Sums of squares for a spin-½ chain with XYY, YYZ and ZX terms

Each site n ∈ ℤ has a spin ½, with Pauli matrices Xₙ, Yₙ, Zₙ, and

H = Σₙ [XₙYₙ₊₁Yₙ₊₂ − YₙYₙ₊₁Zₙ₊₂ − 0.5 ZₙXₙ₊₁].

Bound the ground-state energy per site, e, by writing H as a constant plus squares.

Bounds are rounded outwards (lower ones down, upper ones up). Gaps come from the printed numbers, unless stated otherwise.

Term by term, e ≥ −2.5. Anticommuting terms do better, with a term shared among its translates where that helps: (−0.25Z₁X₂ − 0.25Z₂X₃)² = 0.125, (−(1/3)Y₁Y₂Z₃ − (1/3)Y₂Y₃Z₄ − (1/3)Y₃Y₄Z₅)² = 1/3 and ((1/3)X₁Y₂Y₃ + (1/3)X₂Y₃Y₄ + (1/3)X₃Y₄Y₅)² = 1/3, so e ≥ −√0.125 − √(1/3) − √(1/3) ≥ −1.509.

A square A†A has a nonnegative mean, and a Pauli string's lies in [−1, 1]. Write ≃ for equality once summed over translates.
A = 5 + 3X₁Y₂Y₃ + 3X₂Y₃Y₄ + 3X₃Y₄Y₅ has A†A = 52 + 30X₁Y₂Y₃ + 30X₂Y₃Y₄ + 30X₃Y₄Y₅ ≃ 52 + 90X₁Y₂Y₃.
B = 4 − Z₂X₃ − iX₁Y₃ − 2Y₁Y₂Z₃ − 2Y₂Y₃Z₄ − 2Y₃Y₄Z₅ has B†B = 30 − 8Z₂X₃ − 2X₁Z₂Z₃ − 4Y₁X₂Y₃ − 16Y₁Y₂Z₃ + 4X₂Z₃Z₄ − 16Y₂Y₃Z₄ − 16Y₃Y₄Z₅ ≃ 30 − 8Z₁X₂ + 2X₁Z₂Z₃ − 4Y₁X₂Y₃ − 48Y₁Y₂Z₃.
C = 9 − 9Z₁X₂ − 8Z₂X₃ + iX₁Y₃ + 4Y₁Y₂Z₃ − Y₂Y₃Z₄ has C†C = 244 − 162Z₁X₂ − 144Z₂X₃ − 56X₁Z₂Z₃ + 82Y₁X₂Y₃ + 72Y₁Y₂Z₃ + 16X₂Z₃Z₄ − 18Y₂Y₃Z₄ ≃ 244 − 306Z₁X₂ − 40X₁Z₂Z₃ + 82Y₁X₂Y₃ + 54Y₁Y₂Z₃.
The summand of H is then ≃ 0.0111 A†A + 0.022 B†B + 0.00106 C†C − 1.49584 + 0.00036 Z₁X₂ + 0.001 X₁Y₂Y₃ − 0.0016 X₁Z₂Z₃ + 0.00108 Y₁X₂Y₃ − 0.00124 Y₁Y₂Z₃, so e ≥ −1.50112, after subtracting the sizes of the leftover strings.

Matrix-product states of bond dimension χ give e ≤ −0.992 (χ = 2), −1.134 (χ = 4), −1.165 (χ = 8), −1.172 (χ = 16) and −1.173 (χ = 32). From its unrounded means, the best has ⟨A†A⟩ = 10.1, ⟨B†B⟩ = 5.4 and ⟨C†C⟩ = 87.4. With their weights these contribute 0.112 + 0.119 + 0.093 = 0.324 to its excess of about 0.328 over −1.50112, and the leftover strings the rest. The best product state found has −0.640, which puts the correlation energy at about 0.533. Gaps to −1.173 below are fractions of that.

A semidefinite program finds the best squares built from all strings, of limited length, in a window of sites, with leftover terms of H bounded by their size:

most factors | most sites spanned | window | strings | e ≥ | gap | time
1 | 1 | 4 | 13 | −2.5 | 249% | 0.01 s
1 | 1 | 12 | 37 | −2.5 | 249% | 0.02 s
2 | 2 | 4 | 40 | −1.664 | 92% | 0.02 s
2 | 2 | 10 | 112 | −1.583 | 77% | 0.3 s
2 | 3 | 6 | 100 | −1.444 | 51% | 0.2 s
3 | 3 | 4 | 112 | −1.555 | 72% | 0.2 s
3 | 3 | 6 | 208 | −1.307 | 25% | 3 s
2 | 3 | 10 | 184 | −1.402 | 43% | 3 s

So −1.307 ≤ e ≤ −1.173. The lower bound comes from the row (3, 3, 6), by a separate certificate that is not printed. The row (2, 3, 6) falls from −1.444 to −1.526 when the squares may not use Yₙ anywhere, −1.485 without XₙYₙ₊₁, −1.485 without YₙZₙ₊₁, −1.481 without XₙZₙ₊₁, −1.476 without XₙYₙ₊₂, −1.476 without YₙZₙ₊₂ and −1.452 without ZₙZₙ₊₂. Dropping YₙYₙ₊₁ alone widens its unrounded gap by under 2%. Other strings, which it uses no more than these, were not tested.

uncertified mean | best row's optimum | trial state
XₙYₙ₊₁Yₙ₊₂ | −0.531 | −0.466
YₙYₙ₊₁Zₙ₊₂ | 0.531 | 0.466
ZₙXₙ₊₁ | 0.488 | 0.485
XₙZₙ₊₁Zₙ₊₂ | 0.300 | 0.271
YₙXₙ₊₁Yₙ₊₂ | −0.286 | −0.274